Barta's bound for the XY model on a polyhedron of 5 triangles, 5 quadrilaterals and 5 pentagons

For 17 spins 1/2, H = Σ (−SᵢˣSⱼˣ − SᵢʸSⱼʸ) over 30 bonds: the path 1–2–…–17, 1–6, 1–8, 2–10, 3–6, 4–11, 5–14, 6–15, 7–16, 9–12, 9–17, 10–12, 11–13, 12–17, 13–17. Bound the lowest energy E with total Sᶻ = 1/2, and the step from E to the lowest energy with Sᶻ = 3/2.

Bounds are rounded outwards (lower ones down, upper ones up) unless marked “about”, and the stars' minima are rounded down. Errors and the step's range come from the printed bounds.

Every exchange element is −1/2, though the graph has odd loops, so E ≥ min Hψ/ψ for any ψ > 0 on the 24,310 configurations with 8 spins down. If a counts antiparallel bonds, ψ = 1 has Hψ/ψ = −0.5a. As a is at most 25 and averages 30×2×8×9/(17×16) = 270/17, −12.5 ≤ E ≤ −7.941.

Take ψ = tᵃ with t = 1.12. Exchanging an antiparallel bond's spins adds −½t^(the change in a) to the diagonal energy. The worst configuration at each a:
a | configurations | down spins of the worst | Hψ/ψ
25 | 10 | {2,4,6,8,9,12,14,16} | −½(2 + 4t⁻¹ + 2t⁻² + 4t⁻³ + 8t⁻⁴ + 5t⁻⁶) ≥ −8.816
24 | 20 | {1,3,5,7,9,11,12,15} | −½(2t + 2 + t⁻¹ + 8t⁻² + 2t⁻³ + 4t⁻⁴ + 5t⁻⁶) ≥ −9.005
23 | 55 | {2,5,6,8,9,11,13,16} | −½(2 + 5t⁻¹ + 10t⁻² + 2t⁻³ + 4t⁻⁴) ≥ −9.201
22 | 200 | {2,4,6,7,9,12,13,15} | −½(6 + 5t⁻¹ + 7t⁻² + 2t⁻³ + 2t⁻⁴) ≥ −9.370
21 | 510 | {3,5,6,8,10,11,13,16} | −½(t + 6 + 7t⁻¹ + 5t⁻² + 2t⁻⁴) ≥ −9.314
20 | 1035 | {2,5,6,7,9,11,12,15} | −½(2t² + 2t + 8 + 2t⁻¹ + 2t⁻² + t⁻³ + 2t⁻⁴ + t⁻⁵) ≥ −9.340
19 | 1755 | {1,4,7,9,10,11,14,16} | −½(3t² + 4t + 4 + 2t⁻¹ + 4t⁻² + t⁻³ + t⁻⁴) ≥ −9.283
18 | 2760 | {1,3,6,7,9,12,13,14} | −½(5t² + 2t + 6 + t⁻¹ + 3t⁻² + t⁻³) ≥ −9.255
17 | 3430 | {3,6,7,8,10,11,13,14} | −½(2t⁴ + 4t + 9 + 2t⁻¹) ≥ −9.207
16 | 3930 | {3,5,6,7,9,10,12,14} | −½(t⁴ + 5t² + 6t + 4) ≥ −9.283
15 | 3635 | {5,6,7,9,10,11,12,15} | −½(t⁵ + 2t⁴ + 2t³ + 2t² + 2t + 6) ≥ −9.235
14 | 2875 | {1,2,4,7,8,11,13,14} | −½(t⁵ + 2t⁴ + 2t³ + 4t² + t + 4) ≥ −8.929
13 | 2010 | {4,5,7…11,14} | −½(4t⁴ + t³ + 4t² + 4t) ≥ −8.599
12 | 1040 | {1,4,5,7,8,11,13,14} | −½(t⁵ + 4t⁴ + 2t³ + 3t² + 2) ≥ −8.315
11 | 565 | {4,5,7…12} | −½(t⁵ + 4t⁴ + 2t³ + 4t²) ≥ −7.942
10 | 280 | {7…14} | −½(2t⁵ + 2t⁴ + t³ + 5t²) ≥ −7.175
9 | 110 | {1,3…9} | −½(t⁶ + t⁵ + 2t⁴ + t³ + 4t²) ≥ −6.653
8 | 65 | {1,2,3,6…10} | −½(6t⁴ + 2t³) ≥ −6.126
7 | 20 | {1,2,9…13,17} | −½(3t⁵ + 2t⁴ + t³ + 1) ≥ −5.420
6 | 5 | {1…8} | −½(t⁶ + 3t⁵ + 2t⁴) ≥ −5.204
So E ≥ −9.370. Raising t worsens the row a = 16, and lowering it a = 22. Numerically, those values of a hold 12% and 4.0% of the true state's weight.

For comparison, a star of d bonds with Sᶻ = m has its lowest level at −Δ/4 − ½√((d+1)²/4 + (Δ² − 1)m²) if |m| ≤ (d − 1)/2, where Δ = 0 is the zz coupling. Its polarized states, at Δd/4, lie higher. H is half the sum of the stars of 3, 4 and 5 bonds around every site, with the minima −4/4, −½√(2.5² − 1×0.5²) and −6/4, so E ≥ ½(−10×1 − 5×1.225 − 2×1.5) = −9.5625.

The eigenvector certifies −8.53183 ≤ E ≤ −8.53182. Barta's and Rayleigh's bounds, each optimized, with parameters counted after symmetry and errors relative to that upper end:
  tᵃ (1 parameter): −9.327 (9.3%) and −8.445 (1.0%)
  a factor per bond and site (9 parameters, 0.1 s): −9.174 (7.5%) and −8.460 (0.84%)
  + pairs at distance 2 (17 parameters, 0.3 s): −8.889 (4.2%) and −8.5228 (0.11%)
  + all pairs (21 parameters, 0.2 s): −8.732 (2.3%) and −8.5282 (0.042%)
Rayleigh's best t is about 1.165, and at its unrounded value Barta's bound is about −10.0.

With 7 spins down, such functions give [−8.484, −8.2773]. So by them alone the step lies between −8.484 + 8.5282 = 0.0442 and −8.2773 + 8.732 = 0.4547. That sector's eigenvector certifies [−8.28040, −8.28039], and the two eigenvectors narrow the difference to [0.25142, 0.25144].